Delsarte–Yudin and Cohn–Woo three-point bounds for 16 particles on the sphere S² with the Yukawa repulsion exp(−1.5r)/r

N = 16 classical particles lie on the unit sphere in ℝ³, and r is the chord between two. The energy E sums exp(−1.5r)/r over all 120 pairs, and E₀ is its minimum.

Bounds are rounded outwards (lower ones down, upper ones up). The percentages that pairs and triples leave or close come from the printed bounds.

Write exp(−1.5r)/r as f(t), with t = x·y = 1 − r²/2. The zonal polynomials of S² are P₁ = t, P₂ = (3t² − 1)/2, P₃ = (5t³ − 3t)/2, P₄ = (35t⁴ − 30t² + 3)/8, P₅ = (63t⁵ − 70t³ + 15t)/8, P₆ = (231t⁶ − 315t⁴ + 105t² − 5)/16, … By the addition theorem, each structure factor S_k = 1 + (1/8) Σ_pairs P_k(t) is a sum of squares. For h = Σ c_k P_k,
E = 128 c₀ − 8 h(1) + Σ_pairs (f − h) + 8 Σ_(k≥1) c_k S_k,
so E₀ ≥ 128 c₀ − 8 h(1) if h ≤ f and c₁, c₂, … ≥ 0.

Where should h touch f? The uniform moments are ⟨t^j⟩ = 0, 1/3, 0, 1/5, 0, 1/7, … If S₁ to S_m vanished, a particle's 15 partners would have Σ t^j = 16⟨t^j⟩ − 1 = −1, 13/3, −1, 11/5, −1, 9/7, … up to j = m. Rule m, the Gauss or Radau quadrature for these sums, puts w partners at each root t of a polynomial. As f's derivatives are nonnegative, its Hermite interpolant there is an h ≤ f. Each has c_k ≥ 0, and proves E₀ ≥ 8 Σ w f. The last column is the rule's own 1 + Σ w P_(m+1)(t), which no real configuration can make negative. All entries are calculated from the unrounded t and w.
m | polynomial | t (w) | f(t) | lower bound | S_(m+1)
1 | 15t + 1 | −1/15 (15) | 0.07656 | 9.18 | −6.4
2 | (t + 1)(21t − 5) | −1 (3.69), 5/21 (11.31) | 0.02489, 0.1272 | 12.23 | −6.3
3 | 18t² + 3t − 5 | −0.617 (7.27), 0.450 (7.73) | 0.03747, 0.1978 | 14.41 | −3.6
4 | (t + 1)(25t² − 4t − 5) | −1 (1.56), −0.374 (7.29), 0.534 (6.15) | 0.02489, 0.05017, 0.2436 | 15.224 | −2.7
5 | 35t³ + 15t² − 15t − 3 | −0.823 (3.53), −0.181 (6.21), 0.575 (5.26) | 0.02987, 0.06488, 0.2723 | 15.529 | 0
The rule for m = 6 is the same. Rule 5 has S₇ = 5.6, S₈ = 1.3, S₉ = −1.5, S₁₀ = 0.96, S₁₁ = 0.23. Imposing S_k ≥ 0 up to k = 20 gives 15.5637.

For an explicit h of degree 5, round the nodes to −0.8, −0.8, −0.2, −0.2, 0.6, 0.6 (doubled where h is tangent). Calculated unrounded and shown to 5 decimals, f's divided differences are
order 0: 0.03061, 0.03061, 0.0632, 0.0632, 0.29227, 0.29227
order 1: 0.0327, 0.05431, 0.08752, 0.28635, 0.8555
order 2: 0.03602, 0.05534, 0.24853, 0.71144
order 3: 0.0322, 0.13799, 0.57863
order 4: 0.07556, 0.31474
order 5: 0.17084
h = 0.03061 + 0.0327(t + 0.8) + 0.03602(t + 0.8)² + 0.0322(t + 0.8)²(t + 0.2) + 0.07556(t + 0.8)²(t + 0.2)² + 0.17084(t + 0.8)²(t + 0.2)²(t − 0.6)
= 0.08325 + 0.117t + 0.11309t² + 0.20383t³ + 0.31474t⁴ + 0.17084t⁵
= 0.1839 + 0.31252 P₁ + 0.25525 P₂ + 0.15746 P₃ + 0.07194 P₄ + 0.02169 P₅.
Here f − h = (t + 0.8)²(t + 0.2)²(t − 0.6)² f⁽⁶⁾(ξ)/720 ≥ 0, h(1) = 1.0028 and E₀ ≥ 15.51.

Could real particles follow rule 5? Call its shells A, B, C. The polynomials ℓ_a = Σ ℓ_ak P_k that are 1 on shell a and 0 on the others are 0.2554 − 0.4394 P₁ + 0.743 P₂, 0.2885 − 0.5099 P₁ − 1.3734 P₂, 0.4561 + 0.9493 P₁ + 0.6304 P₂. Sums of their products would be uniform averages, so a pair in shell c, at t, would carry 16 Σ ℓ_ak ℓ_bk P_k(t)/n_k − ℓ_a(1)δ_bc − ℓ_b(1)δ_ac triangles with the other sides a and b, where n_k = 1, 3, 5 counts harmonics. The table uses the unrounded t and ℓ, and takes each triangle on one of its sides.
ab on c | Gram determinant | count
AA on A | −2.145 | −0.011
AB on A | −0.632 | 0.107
AC on A | 0.094 | 2.431
BB on A | 0.203 | 3.303
BC on A | 0.131 | 2.801
CC on A | −0.884 | 0.029
BB on B | 0.89 | 1.549
BC on B | 0.641 | 1.786
CC on B | 0.185 | 1.885
CC on C | 0.388 | 2.017
The count is negative for AA on A. The count is positive, although a negative determinant forbids the triangle, for AB on A and CC on A.

For three distinct particles x, y, z let u = x·y, v = x·z, p = y·z − uv and q = (1 − u²)(1 − v²). The zonal polynomials of the azimuths about x become Q₀ = 1, Q₁ = p, Q₂ = 2p² − q, Q₃ = 4p³ − 3pq, Q₄ = 8p⁴ − 8p²q + q², Q₅ = 16p⁵ − 20p³q + 5pq², … Averaged over triples, M_k[i, j] = 14⟨u^i v^j Q_k⟩ + ⟨u^(i+j) (1 − u²)^k⟩ is positive semidefinite, by the same addition theorem, and the Gram determinant requires q ≥ p². A semidefinite program adds this up to total degree D, and interval arithmetic verifies its bound.
D | moments | nearest shells t (w) with w > 0.06, uncertified | lower bound | seconds
10 | 66 | …, −0.66 (0.9), −0.36 (1.2), −0.19 (3.8), 0.04 (1.4), 0.58 (5) | no gain | 0.7
12 | 101 | …, −0.38 (1.6), −0.16 (3.6), −0.02 (1), 0.23 (0.3), 0.58 (5) | 15.5668 | 1.5
14 | 146 | …, −0.22 (3), −0.05 (2.2), 0.42 (0.7), 0.58 (4.3), 0.66 (0.3) | 15.5892 | 2.0
16 | 203 | …, −0.18 (3.1), −0.04 (1.7), 0.45 (1.1), 0.59 (3.8), 0.66 (0.4) | 15.6051 | 7.0

The best of 1000 numerical descents has, numerically, the point group T, 2 kinds of site (12 + 4) and the Delaunay coordinations 5 (×12), 6 (×4). Its pairs lie at t = −0.876 (×6), −0.860 (×12), −0.782 (×6), −0.445 (×12), −1/3 (×6), −0.191 (×12), −0.156 (×12), −0.009 (×12), 0.479 (×12), 0.572 (×12), 0.610 (×12), 0.657 (×6), where f = 0.02826, 0.02872, 0.03121, 0.04591, 0.05287, 0.06400, 0.06720, 0.08364, 0.2118, 0.2701, 0.3011, 0.3491 (at the unrounded t). Its verified energy gives 15.6051 ≤ E₀ ≤ 15.6372. Pairs alone leave 0.47% of the upper bound. Triples close 0% of that at D = 10, 4.2% at D = 12, 34.7% at D = 14 and 56.3% at D = 16, leaving 0.21%.

At D = 14 the gain over pairs (uncertified) falls to 94% without q ≥ p², 90% without M₀, under 1% without M₁, 30% without M₂, 17% without M₃, 70% without M₄ and 34% without M₅. These tests don't cover the other constraints. At D = 16, S₁ to S₉ are 0.00031, 0.00091, 0.0018, 0.0021, 0.0055, 0.68, 4.4, 1.0, 0.16 in the relaxed optimum and 0, 0, 0.016, 0.0061, 0, 0.74, 4.3, 0.87, 0.32 in the trial. On the trial, the certificate's slack comes from penalized triangles (34%), M₁ (19%), M₃ (18%), M₄ (16%) and smaller terms (13%). No pair's slack can exceed the gap, so interval bounds on it show that a ground state has every r ≥ 0.48.